Ground-state bootstrap of a Kerr oscillator and one linear mode

Bosonic modes a and b have, with no cut-off on the number of quanta,
  H = a†²a² − 2a†a + 4b†b + 0.5(a†b† + ab).
Bound its lowest eigenvalue E₀ on both sides.

Bounds, including derived ones, are rounded outwards (lower ones down, upper ones up). Widths, growth factors and percentages come from the printed numbers, and keep two significant digits.

H conserves a†a − b†b. Means are taken in a ground state, averaged over all phase rotations that fix H and complex conjugation, so they are real. The equations of motion are
  [a, H] = 2a†a² − 2a + 0.5b†
  [b, H] = 0.5a† + 4b
Stationarity, ⟨[O, H]⟩ = 0, gives
  O = ab: 2⟨a†a²b⟩ + 0.5⟨a†a⟩ + 2⟨ab⟩ + 0.5⟨b†b⟩ + 0.5 = 0
No operator lowers the ground energy, so ⟨O†[H, O]⟩ ≥ 0:
  O = a: −2⟨a†²a²⟩ + 2⟨a†a⟩ − 0.5⟨ab⟩ ≥ 0
  O = a†: 2⟨a†²a²⟩ + 2⟨a†a⟩ + 0.5⟨ab⟩ − 2 ≥ 0
  O = b: −0.5⟨ab⟩ − 4⟨b†b⟩ ≥ 0
  O = b†: 0.5⟨ab⟩ + 4⟨b†b⟩ + 4 ≥ 0
  O = a†a: −0.5⟨ab⟩ ≥ 0
  O = a†b: 2⟨a†²b†a²b⟩ − 0.5⟨a†a²b⟩ − 2⟨a†b†ab⟩ + 0.5⟨b†ab²⟩ − ⟨ab⟩ − 6⟨b†b⟩ ≥ 0

A product of two consecutive integers is nonnegative, so it may be subtracted:
  H − 0.968(a†a − 1)(a†a − 2) − 0.032(a†a − 2)(a†a − 3) = 0.064a†a + 0.5(a†b† + ab) + 4b†b − 2.128
This equals −2.192 + v†Gv, where the positive pivots of G's Gaussian elimination show that it is a sum of squares:
  v = (b, a†), G = [4, 0.5; 0.5, 0.064], pivots ≈ 4.0, 0.0015
So E₀ ≥ −2.192. With squares only, the optimum has ⟨(a†a − 1)(a†a − 2)⟩ = −0.25, which no whole number of quanta allows. Imposing (a†a − 1)(a†a − 2) ≥ 0 and (a†a − 2)(a†a − 3) ≥ 0, chosen near the mean number of quanta that diagonalization gives, closes 78% of its distance from the best upper bound found below.

By themselves, squares O†O with O above weight 2 add nothing, since their leading terms can't cancel. They count in the rows that impose both ⟨O†O⟩ ≥ 0 and ⟨O†[H, O]⟩ ≥ 0, which do not use the products. The weights are 1 for a and 2 for b. The table has the least and greatest ⟨H⟩ that the constraints allow, for all O up to a weight, from exactly checked semidefinite duals. The width between them is relative to 1.06, the best upper bound's gain over the best coherent state, whose energy is about −1.063.

constraints | free moments | lower | upper | width | seconds
squares only | 4 | −2.408 | none | — | 0.03
squares and such products | 4 | −2.188 | none | — | 0.03
both, weight 2 | 5 | −2.408 | −0.594 | 1.7 | 0.07
both, weight 3 | 9 | −2.347 | −1.942 | 0.38 | 0.1
both, weight 4 | 14 | −2.1275 | −2.12502 | 0.0023 | 0.2
both, weight 5 | 19 | −2.12578121 | −2.1257731 | 7.7×10⁻⁶ | 0.3
both, weight 6 | 26 | −2.12578117 | −2.12578116 | 9.4×10⁻⁹ | 0.7

A trial state with 30 oscillator states a mode gives E₀ ≤ −2.12578116. With constraints left out at weight 4, each bound's distance from the opposite end of the best interval, [−2.12578117, −2.12578116], grows by the factor in brackets:

restriction | lower | upper
O above weight 2 only annihilates | −2.408 (×160) | −0.594 (×2000)
O above weight 2 has at most one creation operator | −2.257 (×76) | −1.140 (×1300)
no O above weight 2 mixes modes | −2.198 (×42) | −1.942 (×240)
⟨O†[H, O]⟩ ≥ 0 only to weight 3, stationarity kept | −2.187 (×36) | −2.013 (×150)
⟨O†O⟩ only to weight 3 | −2.221 (×55) | −2.12486 (×1.2)

With ⟨H⟩ at most the trial state's energy, the constraints bound other means, beside uncertified values.

mean of | certified at weight 4 | an optimum with squares only
a†a | [1.03, 2.03] | 1.53
b†b | [0.020, 0.032] | 0.040
a†²a² | [0.06, 2.1] | 0.81
a†b† + ab | [−0.5063, −0.5029] | −0.63
a†b†ab | [0.06327, 0.06415] | not fixed

The best coherent state, rounded to a = 1 and b = −0.1, gives E₀ ≤ −1.060. On the Fock states |1, 0⟩, |2, 1⟩, |3, 2⟩,
  H = [−2, 0.5√2, 0; 0.5√2, 2, 0.5√6; 0, 0.5√6, 8],
and the vector (1, −0.18, 0.02) gives E₀ ≤ −2.12565. The ratio ⟨a†²a²⟩/⟨a†a⟩² is in [0.01, 2.0], which doesn't decide between bunching and antibunching.